Exactly solvable pieces for the spin-1 Heisenberg model on the bilayer J₁–J₂ honeycomb lattice, J = (1, 1/2, 1/2)

Spins 1 sit on the infinite bilayer J₁–J₂ honeycomb lattice. Its 2D cell has four sites (A1 to A4), and A2(−1,0) is A2 shifted by (−1,0) cells. Each cell's 20 bonds form three symmetry classes:
class 1, J₁ = 1: A1–A2, A1–A2(−1,0), A1–A2(0,−1), A3–A4, A3–A4(1,0), A3–A4(0,1) (in a layer, making separate nets)
class 2, J₂ = 1/2: A1–A1(1,0), A1–A1(0,1), A1–A1(1,−1), A2–A2(1,0), A2–A2(0,1), A2–A2(1,−1), A3–A3(1,0), A3–A3(0,1), A3–A3(1,−1), A4–A4(1,0), A4–A4(0,1), A4–A4(1,−1) (in a layer, making separate nets)
class 3, J₃ = 1/2: A1–A4, A2–A3 (rungs, making dimers)
H = Σ J Sᵢ·Sⱼ counts each bond once, with ħ = 1. Bound the ground-state energy per site, e.

Decimal bounds are rounded outwards (lower ones down, upper ones up). Gaps and percentages come from the printed numbers.

Let cₖ be the mean of ⟨S·S⟩ over class k. The classes have 3/2, 3 and 1/2 bonds per site, so e = (3/2)c₁ + (3/2)c₂ + (1/4)c₃. An operator inequality on a small piece, averaged over its symmetry copies, constrains c₁, c₂ and c₃ in any state. Minimizing e under such constraints gives a lower bound. A piece's sites are numbered as listed, and a sum of spins shares its letter with its quantum number.

Single bonds allow −2 ≤ c₁, c₂, c₃ ≤ 1, so e ≥ −13/2, with the optimum c = (−2, −2, −2).

Stars.
(a) On the four-arm star {A1, A2, A4, A2(−1,0), A2(0,−1)}, K = S₂+S₃+S₄+S₅ and T = S₁+K give S₁·K = (1/2)T(T+1) − (1/2)K(K+1) − 1, with minimum −5 at (K, T) = (4, 3) (next −4 at (3, 2), then −3 at (2, 1)). Its bonds 1–2, 1–4, 1–5 (class 1) and 1–3 (class 3) give 3c₁ + c₃ ≥ −5, which the last optimum's −8 violates.
(b) On the nine-arm star {A1, A2, A1(1,0), A1(−1,0), A1(0,1), A1(0,−1), A2(−1,0), A2(0,−1), A1(1,−1), A1(−1,1)}, K = S₂+…+S₁₀ and T = S₁+K give S₁·K = (1/2)T(T+1) − (1/2)K(K+1) − 1, with minimum −10 at (K, T) = (9, 8) (next −9 at (8, 7), then −8 at (7, 6)). Its bonds 1–2, 1–7, 1–8 (class 1) and 1–3, 1–4, 1–5, 1–6, 1–9, 1–10 (class 2) give 3c₁ + 6c₂ ≥ −10, which the last optimum's −18 violates.
By (a) and (b), e = (1/4)(3c₁ + c₃) + (1/4)(3c₁ + 6c₂) ≥ −5/4 − 5/2 = −15/4, now at c = (−4/3, −1, −1).

Simplices.
(c) On the tetrahedron {A1, A2, A1(1,0), A1(0,1)}, T = S₁+S₂+S₃+S₄ gives S₁·S₂ + S₁·S₃ + S₁·S₄ + S₂·S₃ + S₂·S₄ + S₃·S₄ = (1/2)T(T+1) − 4, with minimum −4 at T = 0 (next −3 at 1, then −1 at 2). Its bonds 1–2, 2–3, 2–4 (class 1) and 1–3, 1–4, 3–4 (class 2) give 3c₁ + 3c₂ ≥ −4, which the last optimum's −7 violates.
By c₃ ≥ −2 and (c), e = (1/4)c₃ + (1/2)(3c₁ + 3c₂) ≥ −1/2 − 2 = −5/2, now at c = (−1/3, −1, −2).

Complete multipartite pieces gain nothing, as c = (−1/3, −1, −2) still satisfies all 5 inequalities kept for these pieces, which aren't listed here.

Pieces with weighted inner bonds.
(d) On the 5-site piece {A1, A4, A2, A2(−1,0), A2(0,−1)}, K = S₃+S₄+S₅, L = S₂+K and T = S₁+L give 2S₁·L + S₃·S₄ + S₃·S₅ + S₄·S₅ = T(T+1) − L(L+1) + (1/2)K(K+1) − 5, with minimum −8 at (K, L, T) = (1, 2, 1) and (2, 3, 2) (next −7 at (0, 1, 0) and (3, 4, 3)). Its bonds 1–3, 1–4, 1–5 (class 1), 3–4, 3–5, 4–5 (class 2) and 1–2 (class 3), counted with their weights, give 6c₁ + 3c₂ + 2c₃ ≥ −8, which the last optimum's −9 violates.
(e) The 5-site piece {A1, A4, A2, A1(1,0), A1(0,1)} has the levels of (d). Its bonds 1–3, 3–4, 3–5 (class 1), 1–4, 1–5, 4–5 (class 2) and 1–2 (class 3), counted with their weights, give 4c₁ + 5c₂ + 2c₃ ≥ −8, which the last optimum's −31/3 violates.
(f) On the 6-site piece {A1, A2, A1(1,0), A1(0,1), A2(−1,0), A2(0,−1)}, K = S₁+S₂, L = S₃+S₄, M = S₅+S₆, N = L+M and T = K+N give 3K·N + 3S₅·S₆ + 3S₃·S₄ + 4S₁·S₂ = (3/2)T(T+1) − (3/2)N(N+1) + (3/2)M(M+1) + (3/2)L(L+1) + (1/2)K(K+1) − 20, with minimum −20 at (K, L, M, N, T) = (0, 0, 0, 0, 0), (2, 1, 1, 2, 0), (2, 1, 2, 3, 1) and (2, 2, 2, 4, 2) (next −19 at (1, 0, 1, 1, 0) and (1, 1, 1, 2, 1)), up to swapping like groups of sites. Its five class-1 and six class-2 bonds, counted with their weights, give 16c₁ + 18c₂ ≥ −20, which the last optimum's −70/3 violates.
By (d), (e) and (f), e = (1/17)(6c₁ + 3c₂ + 2c₃) + (9/136)(4c₁ + 5c₂ + 2c₃) + (15/272)(16c₁ + 18c₂) ≥ −8/17 − 9/17 − 75/68 = −143/68, now at c = (−10/17, −10/17, −23/17).

Trial states give upper bounds.
Put A2 and A4 down and A1 and A3 up, reversing with each step along the second axis. Then 4 of 6, 8 of 12 and 2 of 2 bonds are antiparallel, so c = (−1/3, −1/3, −1) and e ≤ −5/4 = −1.25.
On each antiparallel bond, with i up and j down, now apply exp(−2iθ SˣᵢSʸⱼ), and write s = sin θ, u = cos θ. These gates commute, and a partner of spin S shortens a site's mean spin by u^(2S). Summing 2S over a site's partners gives m = 14. With g = uᵐ⁻¹, a gated bond's ⟨S·S⟩ is multiplied by gᵢgⱼ + s(gᵢ + gⱼ), and any other's by u^(2S) for each partner that its ends don't share:
  c₁ = (1/3)u¹² − (2/3)u²⁶ − (4/3)su¹³
  c₂ = (1/3)u¹⁶ − (2/3)u²⁶ − (4/3)su¹³
  c₃ = −u²⁶ − 2su¹³
At s = 0.1, c ≈ (−0.3961, −0.4023, −1.0649) and e ≤ −1.4638.

Each row keeps the pieces above it, except in the last column. Gaps run from the exact fractions above to the −1.4638 of the gated state, relative to its magnitude.
pieces added | inequalities kept for these pieces (the strongest for each left side) | e ≥ | gap | e ≥ from these and single bonds
single bonds | 6 | −6.5000 | 344% | −6.5000
stars | 18 | −3.7500 | 156% | −3.7500
simplices | 3 | −2.5000 | 71% | −2.5000
complete multipartite pieces | 5 | −2.5000 | 71% | −4.1875
pieces with weighted inner bonds | 135 | −2.1030 | 44% | −2.1030
The last column also rests on:
  2c₁ + 2c₃ ≥ −6, from equal weights on the square {A1, A3, A2, A4} (opposite corners first)
  2c₂ + 2c₃ ≥ −6, from equal weights on the square {A1, A4(1,0), A4, A1(1,0)} (opposite corners first)
  4c₁ + 4c₂ ≥ −10, from equal weights on the complete bipartite graph of 2 + 4 sites {A1, A2, A1(1,0), A1(0,1), A2(−1,0), A2(0,−1)}
  for complete multipartite pieces, e = (1/16)(2c₁ + 2c₃) + (1/16)(2c₂ + 2c₃) + (11/32)(4c₁ + 4c₂) ≥ −3/8 − 3/8 − 55/16 = −67/16
Of the inequalities kept in all rows together, 152 aren't printed above, as no bound in the table needs them.

So −2.1030 ≤ e ≤ −1.4638. The gated state leaves slack 2.2867 in (d), 2.2743 in (e) and 6.4210 in (f). Multiplied by 1/17, 9/136 and 15/272, that is 21%, 24% and 55% of the gap of 0.6392. With e ≤ −1.4638, single bonds and the lettered inequalities force c₂ ≤ 0.858.

Varying J₂ alone also uses:
  6c₁ + 3c₂ ≥ −6, from weights 2 (1–2, 1–3, 1–4) and 1 (2–3, 2–4, 3–4) on the tetrahedron {A1, A2, A2(−1,0), A2(0,−1)}
  9c₁ + 3c₂ ≥ −9, from weights 3 (1–2, 1–3, 1–4) and 1 (2–3, 2–4, 3–4) on the tetrahedron {A1, A2, A2(−1,0), A2(0,−1)}
  9c₁ + 3c₂ + 3c₃ ≥ −12, from weights 3 (1–2, 1–3, 1–4, 1–5) and 1 (3–4, 3–5, 4–5) on the 5-site piece {A1, A4, A2, A2(−1,0), A2(0,−1)}
  15c₂ ≥ −11, from weights 2 (1–2, 1–3, 1–4, 1–5, 1–6, 1–7) and 1 (2–3, 4–5, 6–7) on the three-triangle windmill {A1, A1(1,0), A1(0,1), A1(−1,0), A1(−1,1), A1(0,−1), A1(1,−1)}
  15c₂ + 2c₃ ≥ −13, from weights 2 (1–2, 1–3, 1–4, 1–5, 1–6, 1–7, 1–8) and 1 (3–4, 5–6, 7–8) on the 8-site piece {A1, A4, A1(1,0), A1(0,1), A1(−1,0), A1(−1,1), A1(0,−1), A1(1,−1)}
The bound is then a broken line:
J₂ | optimal c | e ≥
0 to 1/6 | (−4/3, 1, −1) | −9/4 + 3J₂
1/6 to 1/4 | (−1, 0, −1) | −7/4
1/4 to 13/32 | (−4/5, −2/5, −1) | −29/20 − (6/5)J₂
13/32 to 7/12 | (−10/17, −10/17, −23/17) | −83/68 − (30/17)J₂
7/12 to 19/16 | (−55/116, −20/29, −77/58) | −121/116 − (60/29)J₂
19/16 to 2 | (−17/40, −11/15, −1) | −71/80 − (11/5)J₂